Casimir bounds for spins 5/2 on an edge-capped tetrahedron

All 5 sites have spin s = 5/2. H = Σ J Sᵢ·Sⱼ over 8 bonds:
J = 2 on 1–5, 2–5
J = 1 on 1–2, 1–3, 1–4, 2–3, 2–4, 3–4
Bound E₀, the lowest of its 7776 energies, by splitting H into solvable pieces.

Bounds are rounded outwards (lower ones down, upper ones up). Gaps, the slack and its shares come from the printed numbers.

If H is a sum of pieces, E₀ is at least the sum of their lowest eigenvalues. S(A) sums the spins on the sites A, so S(A)² = Σ s(s+1) + 2Σ Sᵢ·Sⱼ. Two such spins of sizes a and b, coupled to c (written a ⊗ b → c), have S(A)·S(B) = [c(c+1) − a(a+1) − b(b+1)]/2. Images are under the 4 symmetries generated by (3 4) and (1 2).

Minimizing each bond, E₀ ≥ −6×(5/2)×(5/2 + 1) − 2×2×(5/2)×(5/2 + 1) = −87.5. That would need S₁·S(2,3,4,5) = −4×8.75 = −35, below its minimum −27.5.

A star is a site with some of its neighbours. A linear program shares the couplings among stars:
  0.5 S₁·S(2,3,4,5) ≥ −0.5×(5/2)×(10 + 1) = −13.75; likewise S₂·S(1,3,4,5)
  0.5 S₃·S(1,2,4) ≥ −0.5×(5/2)×(15/2 + 1) = −10.625; likewise S₄·S(1,2,3)
  1.5 S₅·S(1,2) ≥ −1.5×(5/2)×(5 + 1) = −22.5
Pairs in several pieces get their full J: 2×0.5 = 1 on 1–2, 1–3, 3–4; 1.5 + 0.5 = 2 on 1–5 (and pairs equivalent by symmetry). So E₀ ≥ −2×13.75 − 2×10.625 − 22.5 = −71.25. No weights do better: ⟨Sᵢ·Sⱼ⟩ = −7.5 on 1–2, 1–5, 2–5; −6.25 on 1–3, 1–4, 2–3, 2–4; −8.75 on 3–4 obeys all such inequalities at this energy. But it makes S(1,2,3,4)² = 35 + 2×(−7.5 − 4×6.25 − 8.75) = −47.5, below its minimum 0.

Adding triangles and tetrahedra:
  0.5 S(1,2,3,4)² ≥ 0
  2 S₅·S(1,2) ≥ −2×(5/2)×(5 + 1) = −30
Subtract the squares' s(s+1) terms, 2×8.75 = 17.5. So E₀ ≥ −30 − 17.5 = −47.5. Bicliques such as S(1,2)·S(3,4,5) gain nothing.

S(A)², S(B)² and S(A)·S(B) commute, so mixed pieces are solvable too, bonded or not:
  S(1,2)·S(3,4,5) + (1/2) S(1,2)² + (1/3) S(3,4,5)² is least at 5 ⊗ 15/2 → 5/2: (−85/2) + (1/2)×30 + (1/3)×(255/4) = −25/4
  S₅·S(1,2) ≥ −(5/2)×(5 + 1) = −15
  −(2/3) S₅·S(3,4) + (1/6) S(3,4)² is least at 5/2 ⊗ 5 → 15/2: −(2/3)×(25/2) + (1/6)×30 = −10/3
Pairs in several pieces get their full J: 2×1 = 2 on 1–5; 2/3 + 1/3 = 1 on 3–4; 2/3 − 2/3 = 0 on 3–5. Subtract the squares' s(s+1) terms, (7/3)×(35/4) = 245/12. So E₀ ≥ −25/4 − 15 − 10/3 − 245/12 = −45.

Any state's mean energy bounds E₀ from above. A collinear state with 3, 4, 5 down frustrates 1–2, 3–4 and gives −2×12.5 − 4×6.25 + 2×6.25 = −37.5. In a coupled state Sᵢ acts as gᵢS(A) (projection theorem), with g = 1 at first. Joining A to B adds the energy K times the product S(A)·S(B), where K = Σ J gᵢgⱼ over the bonds between them:
  Align S(1,2) to 5: g = 1/2, inner bonds 1×6.25 = 6.25.
  S₃ with S₄, 5/2 ⊗ 5/2 → 4: product (20 − 8.75 − 8.75)/2 = 1.25, K = 1, energy 1.25; g scales by 1/2 and 1/2.
  S(3,4) with S₅, 4 ⊗ 5/2 → 13/2: product (48.75 − 20 − 8.75)/2 = 10, K = 0, energy 0; g scales by (20 + 10)/48.75 = 8/13 and 5/13.
  S(1,2) with S(3,4,5), 5 ⊗ 13/2 → 3/2: product (3.75 − 30 − 48.75)/2 = −37.5, K = 4×1×(4/13)×(1/2) + 2×2×(5/13)×(1/2) = 18/13, energy −675/13.
So E₀ ≤ 6.25 + 1.25 − 675/13 = −1155/26, with S = 3/2.

method | certified E₀ | relative gap to −44.626
8 bonds | ≥ −87.500 | 96.1%
+ 31 stars | ≥ −71.250 | 60%
+ 6 triangles and tetrahedra | ≥ −47.500 | 6.4%
+ 6 bicliques | ≥ −47.500 | 6.4%
3 pieces as above | ≥ −45.000 | 0.84%
SDP, ⟨O†O⟩ ≥ 0 for O linear in the spins (5 moments, <0.1 s) | ≥ −52.501 | 18%
SDP, O quadratic (27 moments, <0.1 s) | ≥ −44.686 | 0.13%
collinear | ≤ −37.500 | 16%
coupled | ≤ −44.423 | 0.45%
diagonalization (blocks ≤ 120, 0.1 s) | −44.627 to −44.626 | 0

Uncertified ⟨Sᵢ·Sⱼ⟩, averaged over images, in the ground state (coupled state in brackets): 6.25 (6.25) on 1–2, −5.65 (−5.77) on 1–3, −7.38 (−7.21) on 1–5, 1.25 (1.25) on 3–4. The last split's slack, −44.626 + 45 = 0.374, divides among its pieces by how far their means in that state (from unrounded correlations) exceed their minima:
piece | mean | minimum | share with images
S₅·S(1,2) | −14.757 | −15 | 65%
−(2/3) S₅·S(3,4) + (1/6) S(3,4)² | −3.246 | −10/3 | 23%
S(1,2)·S(3,4,5) + 0.5 S(1,2)² + (1/3) S(3,4,5)² | −6.207 | −6.25 | 11%
Rounding makes the shares total 99%.

Diagonalization finds S = 3/2 for the ground state. It puts other total spins, led by 5/2, above −44.441, so at least 0.185 higher.